Bounds on the strength of the ²A₁ → ²B₁ line of the cyano radical

The cyano radical, CN, has a bond of 1.16 Å, with z pointing from C to N. Ĥ is the Coulomb Hamiltonian of 9 electrons (4 more are frozen) in 8 orbitals: 3σ² 4σ² 1π⁴ 5σ¹ of Hartree–Fock (ROHF) in cc-pVTZ, and the 3 virtual combinations closest to the STO-3G space. Its rounded integrals define a finite-basis problem, not the continuum one. Energies are in mEh, with totals counted from E(ROHF) = −92.219 Eh. The spin-averaged Fock levels are 3σ −1252 (58% on N), 4σ −625 (89% on N), 1π −515 (54% on N), 5σ −340 (93% on C), 2π 275 (54% on C) and 6σ 1069 (54% on C). Percentages are uncertified weights of orbitals on atoms and, below, of vectors in excitations i → a of the ROHF determinant (only the largest are listed). The active orbitals are then relaxed to minimize the mean energy of the two states below (CASSCF), and keep their names.

ψ₀ is the lowest of 616 ²A₁ states and ψ₁ the lowest of 588 ²B₁ states (in C₂v), ω above it. In the full point group, either may be one component of a degenerate level. Bound T = |⟨ψ₁|Σx|ψ₀⟩|, with the sum over electrons, in bohr, and this component's oscillator strength f = ⅔ωT² (ω in Eh), given sharp floors under the next level of each symmetry. The trial pairs φ₀, φ₁ start from the determinant with ROHF's occupations and its best combination of single excitations (rank 0/1), and are improved by configuration interaction up to the given excitation ranks. Bounds are rounded outwards. Widths are taken from the printed bounds; other table entries, intermediate steps and diagnostics use unrounded values.

As an exception, the bounds on f come from the printed ones on T and ω. The sines s₀ and s₁ and the margin e are rounded up, and the percentage after “at least” down.

ψ₁ is 90% 1π → 5σ. The second levels, rounded down and proved by untimed Cholesky factorizations, are β = −19 for ²A₁ (77% 4σ → 5σ) and 215 for ²B₁ (46% 4σ → 2π). Filling the highest eigenvalues of x in these orbitals, 0.88, 0.72, 0, 0 and 0, with 9 electrons gives ‖Σx‖ ≤ 3.2.

A trial state with mean energy E and spread σ is within an angle tan θ ≤ σ/(β − E) of its target; call the resulting sines s₀ and s₁. Let t = |⟨φ₁|Σx|φ₀⟩|, and let Δ_j = √(‖Σx φ_j‖² − t²) be the size of whatever else the operator makes of φ_j. Splitting each ψ along and across its φ, Cauchy–Schwarz puts T within e = s₁Δ₀ + s₀Δ₁ + s₀s₁‖Σx‖ of t cos θ₀ cos θ₁.

At rank 5/6, tan θ₀ ≤ 28.00/(−19 + 144.91) and tan θ₁ ≤ 1.125/(215 + 87.77), so s₀ = 0.218 and s₁ = 0.00372. There t = 0.3229, Δ₀ = 0.913 (68% 4σ → 2π and 19% 5σ → 2π) and Δ₁ = 1.15 (31% 4σ 1π → 5σ 2π and 30% 1π → 2π). So e = 0.00372×0.913 + 0.218×1.15 + 0.218×0.00372×3.2 ≈ 0.26, and T lies between 0.9762×0.3229 − e and 0.3229 + e, in [0.06, 0.58]. Temple's corrections σ²/(β − E) are 6.22 and 0.00418, which put ω in [57.1, 63.4] about E₁ − E₀ = 57.14.
trial pair | dimensions | ms | t | Δ₀ | Δ₁ | s₀ | s₁ | T | ω | f
rank 0/1 | 1/8 | 0.6 | 0.3566 | 0.926 | 1.24 | no bound, as E > β | – | – | – | –
rank 2/3 | 79/246 | 6 | 0.3248 | 0.908 | 1.15 | 0.869 | 0.465 | [0, 3.1] | [−30, 398] | ≤ 2.6
rank 3/4 | 258/458 | 23 | 0.3153 | 0.907 | 1.15 | 0.841 | 0.206 | [0, 2.1] | [34, 325] | [0, 0.96]
rank 4/5 | 478/566 | 57 | 0.3226 | 0.913 | 1.15 | 0.308 | 0.0674 | [0, 0.81] | [55, 71] | [0, 0.032]
rank 5/6 | 588/587 | 74 | 0.3229 | 0.913 | 1.15 | 0.218 | 0.00372 | [0.06, 0.58] | [57.1, 63.4] | [0, 0.015]
rank 6/7 | 614/588 | 80 | 0.3231 | 0.913 | 1.15 | 0.0248 | <10⁻⁷ | [0.294, 0.352] | [57.311, 57.389] | [0.0033, 0.0048]

At rank 5/6, 98% of e comes from the lower state's angle alone; the upper state is 303 below its β, and the lower one 126. At rank 6/7, where one trial state is all but exact, T's interval, of first order in the errors, is 18% of its middle wide, while ω's, of second order, is 0.14%. This space has no diffuse or outer correlating orbitals, so the real line can lie far from the model's. The starting pair gives f = 0.00275, at least 16% too low.

Varying C–N, with new orbitals, rank 6/7 gives (omitting any geometry where the exact T or ω is too small, or ψ₁ is far from the starting φ₁):
C–N | upper state | s₀ | s₁ | T | ω
1.00 Å | 92% 1π → 5σ | 0.0110 | <10⁻⁷ | [0.320, 0.345] | [101.728, 101.743]
1.16 Å | 90% 1π → 5σ | 0.0248 | <10⁻⁷ | [0.294, 0.352] | [57.311, 57.389]
1.40 Å | 88% 1π → 5σ | 0.0449 | <10⁻⁷ | [0.21, 0.33] | [16.62, 16.89]

The energy ω falls at each step from 1.00 Å to 1.40 Å.